Classical spins with off-diagonal and single-ion terms on the Lieb lattice, with J₁, Γ₂ and A

The infinite Lieb lattice consists of the integer points (x, y) with no odd coordinate (type A) or one (type B), with metric R² = x² + y². Each site has a classical unit vector S in three dimensions, and each pair of class 1 has the energy J₁ S·S′ and each pair of class 2 has the energy −Γ₂ n_αn_β(S_αS′_β + S_βS′_α). For the separation (x, y) from S to S′, n is the shortest integer vector along (x, y, 0), and α, β are the axes on which n is not zero. Each site adds A S_z².

class | R² | example | pairs per site
1 | 1 | (0,0) to (1,0), A–B | 4/3
2 | 2 | (1,0) to (0,1), B–B | 4/3

Bound the ground-state energy per site, E₀, for (J₁, Γ₂, A) = (−1, −2, −1), (1, 2, −2), (4, 2, −1) and (−3, −1, 1).

Decimal bounds are rounded outwards (lower ones down, upper ones up). Gaps come from the printed bounds.

The Luttinger–Tisza method relaxes |S| = 1 on every site to ⟨|S|²⟩ = 1 on average. The energy is then a quadratic form in Fourier modes, so E₀ ≥ min λ(k), where λ is the lowest eigenvalue of Λ = ½ Σ M e^(ik·r), summed over the separations r from one sublattice to another, with M the matrix of a bond S·MS′ (and twice the single-ion matrix at r = 0). Here k·r = ux + vy, and the sublattices are those of (0,0), (0,1) and (1,0). The nonzero upper entries are
Λ(1x,2x) = Λ(1y,2y) = Λ(1z,2z) = J₁ cos v
Λ(1x,3x) = Λ(1y,3y) = Λ(1z,3z) = J₁ cos u
Λ(1z,1z) = Λ(2z,2z) = Λ(3z,3z) = A
Λ(2x,3y) = Λ(2y,3x) = 2Γ₂ sin u sin v

Symmetric points of the zone, with some exact eigenvalues, are:
k₁ = (0°, 0°): 0 (×2), A, and six more
k₂ = (90°, 0°): −J₁ (×2), 0 (×2), A − J₁, J₁ (×2), A, J₁ + A
k₃ = (90°, 90°): −2Γ₂ (×2), 0 (×2), A (×3), 2Γ₂ (×2)

For (−1, −2, −1), the largest singular value of M is 1 in class 1 and 2 in class 2, and the single-ion term is at least −1, so term by term E₀ ≥ −(4/3)·1 − (4/3)·2 − 1 = −5.
In floating point, λ = −2.4142, −2, −4 at the symmetric points. The least found is −4, at k₃. A grid of N steps along each reciprocal period misses at most B(2π/N)²/8, where B sums bounds on Λ's second derivatives in those phases. With B = 5/2, the grids N = 8, 64, 8192 (refined only where needed, in interval arithmetic) each have the least λ = −4, and so prove E₀ ≥ −4.20, −4.0031, −4.0001.
Lyons and Kaplan fix ⟨|S|²⟩ on each type of site, so a shift of Λ’s diagonal that sums to zero costs unit spins nothing. Adding −14/9 on A and 7/9 on B lifts the least λ to −29/9, at k₁ and k₃. With B = 5/2, the grid N = 8192 has the least λ = −29/9, and so proves E₀ ≥ −3.2223, in 0.2 s.
Noncoplanar spins, optimized in the 6-site cell with periods (2,2), (2,−2) (directions not listed), have energies per site, coupling by coupling, of (−0.4447, −2.3700, −0.4075) and E ≤ −3.2222. So −3.2223 ≤ E₀ ≤ −3.2222. Relative to the size of the upper bound, the gaps were 55% (terms), 24% (Luttinger–Tisza) and 0.0031% (Lyons–Kaplan, all from the grid and rounding).

For (1, 2, −2), the largest singular value of M is 1 in class 1 and 2 in class 2, and the single-ion term is at least −2, so term by term E₀ ≥ −(4/3)·1 − (4/3)·2 − 2 = −6.
Here λ = −3.4142, −3, −4 at the symmetric points. The least found is −4, at k₃. With B = 5/2, the grids N = 8, 64, 8192 each have the least λ = −4, and so prove E₀ ≥ −4.20, −4.0031, −4.0001.
Adding −2/3 on A and 1/3 on B lifts the least λ to −11/3, at k₁ and k₃. With B = 5/2, the grid N = 8192 has the least λ = −11/3, and so proves E₀ ≥ −3.6667, in 0.1 s.
Noncoplanar spins, optimized in the 6-site cell with periods (2,2), (2,−2) (directions not listed), have energies (−0.66656, −2.00021, −0.99990) and E ≤ −3.6666. So −3.6667 ≤ E₀ ≤ −3.6666. The gaps were 64% (terms), 9.1% (Luttinger–Tisza) and 0.0027% (Lyons–Kaplan, all from the grid and rounding).

For (4, 2, −1), the largest singular value of M is 4 in class 1 and 2 in class 2, and the single-ion term is at least −1, so term by term E₀ ≥ −(4/3)·4 − (4/3)·2 − 1 = −9.
Here λ = −6.6569, −5, −4 at the symmetric points. The least found is −6.6569, at k₁. With B = 4, the grids N = 8, 64, 8192 each have the least λ = −6.65685, and so prove E₀ ≥ −6.97, −6.6617, −6.6569. The eigenvector at (0°, 0°) would need |S|² = (3/2, 3/4, 3/4) on the sublattices.
Adding 8/3 on A and −4/3 on B lifts the least λ to −19/3, at k₁. With B = 4, the grid N = 8192 has the least λ = −19/3, and so proves E₀ ≥ −6.3334.
Collinear spins with periods (2,0), (0,2), pointing along [0,0,1] at (0,0); [0,0,−1] at (1,0), (0,1), have energies (−16/3, 0, −1) and E = −19/3. So −6.3334 ≤ E₀ ≤ −19/3. The gaps were 42% (terms), 5.1% (Luttinger–Tisza) and 0.0011% (Lyons–Kaplan, all from the grid and rounding).

For (−3, −1, 1), the largest singular value of M is 3 in class 1 and 1 in class 2, and the single-ion term is at least 0, so term by term E₀ ≥ −(4/3)·3 − (4/3)·1 = −16/3.
Here λ = −4.2426, −3, −2 at the symmetric points. The least found is −4.2426, at k₁. With B = 5/2, the grids N = 8, 64, 8192 each have the least λ = −4.2426, and so prove E₀ ≥ −4.44, −4.2457, −4.2427.
Adding 2 on A and −1 on B lifts the least λ to −4, at k₁. With B = 5/2, the grid N = 8192 has the least λ = −4, and so proves E₀ ≥ −4.0001.
Parallel spins along (−1,0,0) have energies (−4, 0, 0) and E = −4. So −4.0001 ≤ E₀ ≤ −4. The gaps were 33% (terms), 6.1% (Luttinger–Tisza) and 0.0025% (Lyons–Kaplan, all from the grid and rounding).